A strict-correlation bound on the ground state of four electrons hopping on 12 sites of a face-centred cubic lattice

A finite lattice model has four spin-polarized electrons, at most one per site. With coordinates in units of 1/√2, the sites are A (2,2,0), B (2,1,1), C (1,2,1), D (0,3,1), E (2,3,1), F (1,4,1), G (2,0,2), H (1,1,2), J (2,2,2), K (1,3,2), L (2,1,3), M (1,2,3). The softened Coulomb pair energy 500/√(r² + 9) is rounded to w = 158, 151, 144, 139, 134, 129, 125, 118 at squared distances r² = 1, 2, 3, 4, 5, 6, 7, 9. A trap 32r² around C gives the rounded site energies v = A 32, B 32, C 0, D 32, E 32, F 64, G 96, H 32, J 32, K 32, L 96, M 64. With n_i counting the particles on site i, the Hamiltonian is Ĥ = T + Σ v_i n_i + W, where W is the total repulsion and T hops with amplitude −t = −15 along the bonds AB, AC, AE, BC, BG, BH, BJ, CD, CE, CH, CJ, CK, DF, DK, EF, EJ, EK, FK, GH, GL, HJ, HL, HM, JK, JL, JM, KM, LM. E₀ is its lowest eigenvalue.

Bounds are rounded outwards (lower ones down, upper ones up). Gaps come from the printed numbers.

The pair energies are
    B   C   D   E   F   G   H   J   K   L   M
A 158 158 144 158 144 139 144 151 144 134 134
B     158 139 151 134 158 158 158 144 151 144
C         158 158 151 144 158 158 158 144 151
D             151 158 125 144 144 158 129 144
E                 158 134 144 158 158 139 144
F                     118 134 144 158 125 139
G                         158 151 134 158 144
H                             158 151 158 158
J                                 158 158 158
K                                     144 158
L                                         158

Upper bounds. Without hopping, the best configuration (list of occupied sites) is ACDH, with repulsion 158 + 144 + 144 + 158 + 158 + 144 = 906 and site energy 96, so E₀ ≤ 1002. A trial vector from diagonalizing 495 states gives E₀ ≤ 891.17, with ⟨n⟩ = A 0.52, B 0.37, C 0.34, D 0.73, E 0.42, F 0.14, G 0.11, H 0.41, J 0.28, K 0.33, L 0.12, M 0.22 (rounding makes them total 3.99). Gaps are relative to the 110.83 that hopping gains.

Lower bounds. For any potential u, Ĥ = (T + Σ (v_i + u_i) n_i) + (W − Σ u_i n_i). The first part describes free fermions, and is at least the sum of its lowest filled levels, which are rounded down here. The second is classical, and is at least its minimum over the 495 configurations.
1. Take u = 0. The filled levels sum to −49.20 + 3.36 + 12.57 + 23.33 = −9.94. The classical minimum is 813, at DFGL. So E₀ ≥ 803.06 (gap 80%).
2. Take u = −v, which leaves bare hopping. The filled levels sum to −77.04 − 40.62 − 24.96 − 9.91 = −152.53. The classical minimum is 906 + 96 = 1002, at ACDH. So E₀ ≥ 849.47 (gap 38%).
3. Take the mean field of the trial occupations, Σ_{j≠i} w_ij ⟨n_j⟩, rounded and shifted: u = (36, 65, 93, 0, 65, 85, 68, 59, 92, 81, 75, 77). The filled levels sum to 15.44 + 38.17 + 66.80 + 81.70 = 202.11. The classical minimum is 840 − 321 = 519, at CFGL. So E₀ ≥ 721.11 (gap 153%).
4. Maximize over u, which is Kohn–Sham theory with the strictly correlated functional, and round: u = (37, 41, 65, 37, 51, 27, 0, 41, 53, 53, 9, 27). The filled levels sum to 1.08 + 42.00 + 53.35 + 68.47 = 164.90. The classical minimum is 913 − 196 = 717, at ACHK (tied with 21 others). So E₀ ≥ 881.90 (gap 8.4%).

Before u is rounded, mixtures of the free ground states and of the classical minima share one density, A 0.50, B 0.38, C 0.36, D 0.70, E 0.39, F 0.15, G 0.13, H 0.40, J 0.29, K 0.31, L 0.14, M 0.25 (uncertified). The determinant of the filled levels is itself a trial state, with energy at most 892.6. The gap of 9.27 has two sources: the trial vector lies 1.09 above step 4's sum of levels and 8.18 above its classical minimum. Eight of the vector's likeliest configurations are
configuration | repulsion W | Σu | W − Σu above its minimum | probability
ADHK | 144 + 144 + 144 + 144 + 158 + 151 = 885 | 168 | 0 | 0.045
ADEH | 144 + 158 + 144 + 151 + 144 + 144 = 885 | 166 | 2 | 0.041
BDEH | 139 + 151 + 158 + 151 + 144 + 144 = 887 | 170 | 0 | 0.029
ADHJ | 144 + 144 + 151 + 144 + 144 + 158 = 885 | 168 | 0 | 0.027
BDEM | 139 + 151 + 144 + 151 + 144 + 144 = 873 | 156 | 0 | 0.024
ABDJ | 158 + 144 + 151 + 139 + 158 + 144 = 894 | 168 | 9 | 0.022
ABDK | 158 + 144 + 144 + 139 + 144 + 158 = 887 | 168 | 2 | 0.022
BDEJ | 139 + 151 + 158 + 151 + 144 + 158 = 901 | 182 | 2 | 0.021

Changing the hopping, with u optimized anew and each gap relative to that hopping's gain:
t | E₀ ≥, with u = 0 | E₀ ≥, best u | E₀ ≤ | gap
3 | 893.0 | 990.75 | 992.94 | 24%
10 | 844.5 | 929.71 | 937.85 | 13%
15 | 803.0 | 881.90 | 891.17 | 8.4%
30 | 664.6 | 734.05 | 745.02 | 4.3%
100 | −29.9 | 29.74 | 41.16 | 1.2%
300 | −2056.0 | −2000.75 | −1989.16 | 0.39%